Two bosons on a ring with a barrier

Two bosons (ħ = m = 1) move in the continuum on a ring of circumference 10, with −5 ≤ x ≤ 5, in the potential v(x) = χ[−0.5, 0.5], where χ is 1 on its interval and 0 elsewhere. They have the softened dipolar repulsion w(r) = 2/(r² + 0.5625)^(3/2) along the chord r = (10/π)|sin(πΔx/10)|. E is the lowest level without flux. What does a flux Φ of half a quantum do?

Bounds, including those on w and one-particle levels, are rounded outwards (lower ones down, upper ones up). Tabulated gaps come from the printed numbers.

The lowest one-particle levels are:
Φ | orbital | free wavenumber | energy to first order in v | certified at least
0 | 1 | 0 | 0 + 0.100 | 0.038
0 | 2, 3 | ±(1/5)π | 0.197 + 0.100 ± 0.094 | 0.202, 0.348
0 | 4, 5 | ±(2/5)π | 0.790 + 0.100 ± 0.076 | 0.810, 0.979
½ | 1, 2 | ±(1/10)π | 0.049 + 0.100 ± 0.098 | 0.050, 0.154
Dropping w gives E ≥ 2 × 0.038 = 0.076, and w ≥ w(10/π) ≥ 0.057 raises that to 0.133.

A preliminary trial state gives E ≤ 0.32. Bazley's inequality w ≥ P[P(w + c)⁻¹P]⁻¹P − c holds for any projection P and shift c > 0. If P keeps the orbital products with energy under the cutoff 0.32 + c, all others stay at or above 0.32, and a finite matrix gives the bound. For the orbitals (1,1) alone, ⟨w⟩ ≈ 0.930 would become 1/4.075 − 0.05 ≈ 0.195 at c = 0.05. The cutoff 0.37 keeps (1,1) and (1,2), where 1/(w + 0.05) ≈ [[4.075, 0], [0, 2.474]]. From unrounded entries and orbital energies, H becomes [[0.272, 0], [0, 0.596]], which gives 0.272. The final trial state's main configurations in the first eight orbitals have these uncertified weights.
orbitals | energy | in that matrix's lowest state | in the final trial state
(1,1) | 2 × 0.038 = 0.076 | 1.0000 | 0.6135
(2,2) | 2 × 0.202 = 0.404 | left out | 0.2428
(1,3) | 0.038 + 0.348 = 0.386 | left out | 0.1142
(3,3) | 2 × 0.348 = 0.696 | left out | 0.0273
(2,4) | 0.202 + 0.810 = 1.012 | left out | 0.0012
(1,5) | 0.038 + 0.979 = 1.017 | left out | 0.0004
(4,4) | 2 × 0.810 = 1.620 | left out | 0.0004
all others | – | under 0.0005 | 0.0002

Rayleigh–Ritz gives upper bounds, and gaps are relative to w's effect, 0.244.
c | cutoff | states | lower | upper | gap | time
0.05 | 0.37 | 2 | 0.27 | 1.01 | 303% | 20 ms
0.7 | 1.02 | 9 | 0.3186 | 0.3213 | 1.1% | 20 ms
3 | 3.32 | 26 | 0.31973 | 0.31989 | 0.066% | 20 ms
10 | 10.32 | 86 | 0.3197591 | 0.3197658 | 0.0027% | 30 ms
At the fixed cutoff 3.32, c = 0.15 gives 0.319183, c = 1.5 gives 0.319642, c = 3 gives 0.319733 and c = 3.3 gives only the omitted states' 3.32 − 3.3 = 0.02. Altogether 0.3197591 ≤ E ≤ 0.3197658. Even without w, the enclosures of the orbital energies would leave a gap of 3.2×10⁻⁶.

The same method encloses the other state.
state | bound without w | main orbitals and weight | lower | upper | minus E
lowest level at Φ = ½ | 0.100 | (1,1), 49% | 0.3539925 | 0.3539966 | [0.0342267, 0.0342375]
The flux raises the ground state by between 0.0342267 and 0.0342375.

Other repulsions give:
w | ground state at Φ = 0 | at Φ = ½ | shift
0.2/(r² + 0.5625)^(3/2) | [0.14871, 0.14873] | [0.18186, 0.18187] | [0.03313, 0.03316]
0.5/(r² + 0.5625)^(3/2) | [0.20635, 0.20636] | [0.24288, 0.24289] | [0.03652, 0.03654]
1/(r² + 0.5625)^(3/2) | [0.25697, 0.25698] | [0.29292, 0.29293] | [0.03594, 0.03596]
3/(r² + 0.5625)^(3/2) | [0.36996, 0.36997] | [0.40310, 0.40312] | [0.03313, 0.03316]